Proving Temple's hypothesis for ¹A₁′, ³A₂″ and ³E′ in HeH₅⁵⁺ (centred trigonal bipyramid, R = 2 bohr)

Two electrons move in the continuum around fixed nuclei: H(1) and H(2) are the poles of a trigonal bipyramid and H(3), H(4) and H(5) its equator, all at a distance R from He at its centre, where R = 2. In atomic units Ĥ = h₁ + h₂ + 1/r₁₂, with h = −∇²/2 − 2/r_He − 1/r_H(1) − 1/r_H(2) − 1/r_H(3) − 1/r_H(4) − 1/r_H(5). Energies omit the nuclear repulsion, 5·2/2 + 6·1/2.8284 + 3·1/3.4641 + 1/4 ≈ 8.237. The point group is D3h, with He at (0, 0, 0), H(1) at (0, 0, 2.00) and H(3) at (2.00, 0, 0) and the others placed by symmetry. In each of the sectors ¹A₁′ (totally symmetric), ³A₂″ (transforming like z) and ³E′ (transforming like x), the levels are E₀ ≤ E₁ ≤ …, with each multiplet counted once. How much repulsion must a bound on E₁ keep for Temple's inequality to bound E₀?

Bounds are rounded outwards (lower ones and ρ down, upper ones up). Gaps and widths come from the printed numbers, and the gaps are rounded up.

For a normalized ψ of K symmetrized correlated Gaussians, λ = ⟨Ĥ⟩ is an upper bound and r = (Ĥ − λ)ψ is the residual. If λ < ρ ≤ E₁, then (Ĥ − E₀)(Ĥ − ρ) ≥ 0, which gives Temple's E₀ ≥ λ − ‖r‖²/(ρ − λ). Even with half its kinetic energy, h is certified to stay above −7.6. So with T the electrons' kinetic energy and any s > 0, Ĥ + c ≥ (T + s)/2 for c = 15.2 + s/2. Dividing the product by Ĥ + c discounts the residual's short wavelengths, and gives the weighted bound E₀ ≥ λ − μ(ρ + c)/(ρ − λ) for a certified μ ≥ 2⟨r|(T + s)⁻¹|r⟩. Both norms are rounded up far enough to cover the rounding of λ.

The states of h below −1.16 are counted by the eigenvalues above 1 of its Birman–Schwinger kernel. Expanding that in 1710 Sturmians, with a bound on the rest, shows that eigenvalue number 27 is at most 0.975, so there are only 26: 6×a₁′ + 3×a₂″ + 5×e′ + 3×e″ + a₂′. Gaussian orbitals |i⟩ approximate those, and a₂″ + 2×e′ + a₁′ + e″ more, marked °, allow for correlation. Bounds on their residuals prove h ≥ Σ eᵢ|i⟩⟨i| − 1.16(1 − P), where P projects on all 34. These are the main ones used below, with their radius about the centre of charge, their mean inverse distance from each kind of centre (which shows where they sit) and their e:

orbital | √⟨r²⟩ | ⟨1/r_He⟩ | ⟨1/r_H(1)⟩ | ⟨1/r_H(3)⟩ | e
1a₁′ | 0.861 | 2.00 | 0.50 | 0.50 | −4.503
1a₂″ | 1.85 | 0.67 | 0.70 | 0.41 | −2.912
1e′ | 1.86 | 0.66 | 0.41 | 0.59 | −2.845
2a₁′ | 2.10 | 0.83 | 0.54 | 0.48 | −2.701
3a₁′ | 2.2 | 0.50 | 0.64 | 0.50 | −2.395
2e′ | 2.3 | 0.53 | 0.37 | 0.51 | −2.052
2a₂″ | 2.7 | 0.56 | 0.55 | 0.35 | −1.745
3e′ | 3.1 | 0.48 | 0.32 | 0.37 | −1.649
3a₂″ | 3.1 | 0.38 | 0.44 | 0.35 | −1.562
4a₁′ | 3.6 | 0.46 | 0.32 | 0.31 | −1.525
4e′ | 3.1 | 0.38 | 0.40 | 0.35 | −1.454
5e′ | 4.2 | 0.32 | 0.26 | 0.31 | −1.217
4a₂″° | 2.7 | 0.73 | 0.72 | 0.36 | −1.028
7a₁′° | 2.4 | 1.43 | 0.52 | 0.52 | −0.846
7e′° | 3.4 | 0.54 | 0.33 | 0.51 | −0.586

Without repulsion a configuration has its bare energy, the sum of its e. A state with an electron outside P is only known to lie above −4.503 − 1.16 = −5.663, a ceiling on every bound from these orbitals. Bazley's projection restores part of the repulsion: by Cauchy–Schwarz, 1/r₁₂ is at least the operator that is (Q r₁₂ Q)⁻¹ on a set Q of configurations and 0 elsewhere, so that replacement lowers every level. A bound is set either by an eigenvalue of the matrix inside Q or by something left outside. Q starts from the lowest two configurations. Each later step adds the lowest one outside if that holds the bound down, and otherwise the one that gains most at that step. The first few give a certificate: with their bare energies D on a diagonal and a rounded matrix M ≥ Q r₁₂ Q, completing squares in D + M⁻¹ − x leaves as many negative ones as there are eigenvalues below x. That is done with the exact M⁻¹ and shown rounded, without terms under 0.0005, and rounding M and x can leave it a little below the table's row for the same configurations. The conclusions use each table's last row, and not these short certificates. Each table also shows how far below λ the two bounds on E₀ fall with that ρ, rounded up.

¹A₁′ has 7·8/2 (a₁′⊗a₁′) + 4·5/2 (a₂″⊗a₂″) + 7·8/2 (e′⊗e′) + 4·5/2 (e″⊗e″) + 1·2/2 (a₂′⊗a₂′) = 77 configurations. With K = 128 (110 s), λ = −7.8976842, ‖r‖² = 0.0911, s = 5, c = 17.7 and μ = 6.43×10⁻⁶.

added to Q | its bare energy | ρ set by | ρ | ρ − λ | Temple gap | weighted gap
nothing |  | 1a₁′ 2a₁′ | −7.204 | 0.6936842 | 0.132 | 0.0000973
(1a₁′)² | −4.503 − 4.503 = −9.006 | 1a₁′ 2a₁′ | −7.204 | 0.6936842 | 0.132 | 0.0000973
1a₁′ 2a₁′ | −4.503 − 2.701 = −7.204 | 1a₁′ 3a₁′ | −6.898 | 0.9996842 | 0.0912 | 0.0000695
1a₁′ 3a₁′ | −4.503 − 2.395 = −6.898 | Q's matrix | −6.657 | 1.2406842 | 0.0735 | 0.0000573
1a₁′ 4a₁′ | −4.503 − 1.525 = −6.028 | Q's matrix | −6.636 | 1.2616842 | 0.0723 | 0.0000564
1a₁′ 7a₁′° | −4.503 − 0.846 = −5.349 | Q's matrix | −6.620 | 1.2776842 | 0.0714 | 0.0000558
(2a₁′)² | −2.701 − 2.701 = −5.402 | Q's matrix | −6.614 | 1.2836842 | 0.0710 | 0.0000556
all 77 |  | Q's matrix | −6.585 | 1.3126842 | 0.0694 | 0.0000545

Dropping the repulsion already gives ρ > λ. For the first three, with x = −6.658:

rows of M | rows of M⁻¹, to four decimals | diagonal of D + M⁻¹ − x
1.090  −0.399  −0.037 | 0.9879  0.1909  0.0172 | −1.3601
−0.399  2.066  −0.014 | 0.1909  0.5209  0.0063 | −0.0251
−0.037  −0.014  2.280 | 0.0172  0.0063  0.4389 | 0.1989

The quadratic form is about −1.360(v₁ − 0.140v₂ − 0.013v₃)² + 0.199(v₃ + 0.044v₂)² + 0.0014v₂². Outside Q nothing is below 1a₁′ 4a₁′ at −6.028, so E₁ ≥ −6.658, against the table's −6.657.

³A₂″ has 7·4 (a₁′⊗a₂″) + 7·4 (e′⊗e″) = 56 configurations. With K = 128 (120 s), λ = −6.8667335, ‖r‖² = 0.0797, s = 5, c = 17.7 and μ = 8.37×10⁻⁶.

added to Q | its bare energy | ρ set by | ρ | ρ − λ | Temple gap | weighted gap
nothing |  | 1a₁′ 2a₂″ | −6.248 | 0.6187335 | 0.129 | 0.0001550
1a₁′ 1a₂″ | −4.503 − 2.912 = −7.415 | 1a₁′ 2a₂″ | −6.248 | 0.6187335 | 0.129 | 0.0001550
1a₁′ 2a₂″ | −4.503 − 1.745 = −6.248 | 1a₁′ 3a₂″ | −6.065 | 0.8017335 | 0.0995 | 0.0001215
1a₁′ 3a₂″ | −4.503 − 1.562 = −6.065 | Q's matrix | −5.853 | 1.0137335 | 0.0787 | 0.0000979
1a₁′ 4a₂″° | −4.503 − 1.028 = −5.531 | Q's matrix | −5.835 | 1.0317335 | 0.0773 | 0.0000963
1a₂″ 4a₁′ | −2.912 − 1.525 = −4.437 | Q's matrix | −5.834 | 1.0327335 | 0.0772 | 0.0000962
1a₂″ 7a₁′° | −2.912 − 0.846 = −3.758 | Q's matrix | −5.833 | 1.0337335 | 0.0771 | 0.0000961
all 56 |  | Q's matrix | −5.825 | 1.0417335 | 0.0766 | 0.0000955

Dropping the repulsion already gives ρ > λ. For the first three, with x = −5.855:

rows of M | rows of M⁻¹, to four decimals | diagonal of D + M⁻¹ − x
2.03  −0.44  0.16 | 0.5122  0.0830  −0.0209 | −1.0478
−0.44  2.66  −0.22 | 0.0830  0.3916  0.0239 | −0.0014
0.16  −0.22  3.05 | −0.0209  0.0239  0.3307 | 0.1207

The quadratic form is about −1.048(v₁ − 0.079v₂ + 0.020v₃)² + 0.121(v₃ + 0.184v₂)² + 0.0011v₂². Outside Q nothing is below the ceiling at −5.663, so E₁ ≥ −5.855, against the table's −5.853.

³E′ has 7·7 (a₁′⊗e′) + 4·4 (a₂″⊗e″) + 7·6/2 (e′⊗e′) + 7·1 (e′⊗a₂′) + 4·3/2 (e″⊗e″) = 99 configurations. With K = 128 (110 s), λ = −6.800675, ‖r‖² = 0.0996, s = 5, c = 17.7 and μ = 2.05×10⁻⁵.

added to Q | its bare energy | ρ set by | ρ | ρ − λ | Temple gap | weighted gap
nothing |  | 1a₁′ 2e′ | −6.555 | 0.245675 | 0.406 | 0.000930
1a₁′ 1e′ | −4.503 − 2.845 = −7.348 | 1a₁′ 2e′ | −6.555 | 0.245675 | 0.406 | 0.000930
1a₁′ 2e′ | −4.503 − 2.052 = −6.555 | 1a₁′ 3e′ | −6.152 | 0.648675 | 0.154 | 0.000365
1a₁′ 3e′ | −4.503 − 1.649 = −6.152 | Q's matrix | −6.122 | 0.678675 | 0.147 | 0.000350
1a₁′ 5e′ | −4.503 − 1.217 = −5.720 | Q's matrix | −6.113 | 0.687675 | 0.145 | 0.000346
1a₁′ 7e′° | −4.503 − 0.586 = −5.089 | Q's matrix | −6.105 | 0.695675 | 0.144 | 0.000342
2a₁′ 2e′ | −2.701 − 2.052 = −4.753 | Q's matrix | −6.104 | 0.696675 | 0.143 | 0.000342
all 99 |  | Q's matrix | −6.093 | 0.707675 | 0.141 | 0.000337

Dropping the repulsion already gives ρ > λ. For the first three, with x = −6.125:

rows of M | rows of M⁻¹, to four decimals | diagonal of D + M⁻¹ − x
2.03  −0.16  −0.44 | 0.5120  0.0376  0.0758 | −0.7110
−0.16  2.34  −0.08 | 0.0376  0.4305  0.0169 | 0.0005
−0.44  −0.08  3.01 | 0.0758  0.0169  0.3438 | 0.3168

The quadratic form is about −0.711(v₁ − 0.053v₂ − 0.107v₃)² + 0.325(v₃ + 0.064v₂)² + 0.0011v₂². Outside Q nothing is below 1a₁′ 4e′ at −5.957, so E₁ ≥ −6.125, against the table's −6.122.

Below, E₀ is enclosed by λ and the smallest gap. Separate Ritz calculations bound E₁ from above. The width of E₀'s enclosure is given relative to the ionization energy (the ion's ground energy, from a separate trial function, less this level's upper bound: −4.501 + 7.897 = 3.396 for ¹A₁′, −4.501 + 6.866 = 2.365 for ³A₂″, −4.501 + 6.800 = 2.299 for ³E′).

sector | leading configurations of E₀ → E₁ (uncertified) | E₀ | width | E₁ | E₁ − E₀
¹A₁′ | (1a₁′)² (93%) → 1a₁′ 2a₁′ (85%) | [−7.8977387, −7.8976842] | 0.0016% | [−6.585, −6.515] | [1.312, 1.383]
³A₂″ | 1a₁′ 1a₂″ (98%) → 1a₁′ 2a₂″ (94%) | [−6.8668290, −6.8667335] | 0.0040% | [−5.825, −5.786] | [1.041, 1.081]
³E′ | 1a₁′ 1e′ (98%) → 1a₁′ 2e′ (96%) | [−6.801012, −6.800675] | 0.015% | [−6.093, −6.078] | [0.707, 0.724]

The second Ritz value of ψ's Gaussians, −6.502 in ¹A₁′ and −6.021 in ³E′, is above E₁ and would be a false ρ. The lowest triplet is ³A₂″, as the same methods give ³E′ ≥ −6.801012, ³A₁′ ≥ −6.712, ³E″ ≥ −6.006 and at least −5.663 in every other sector.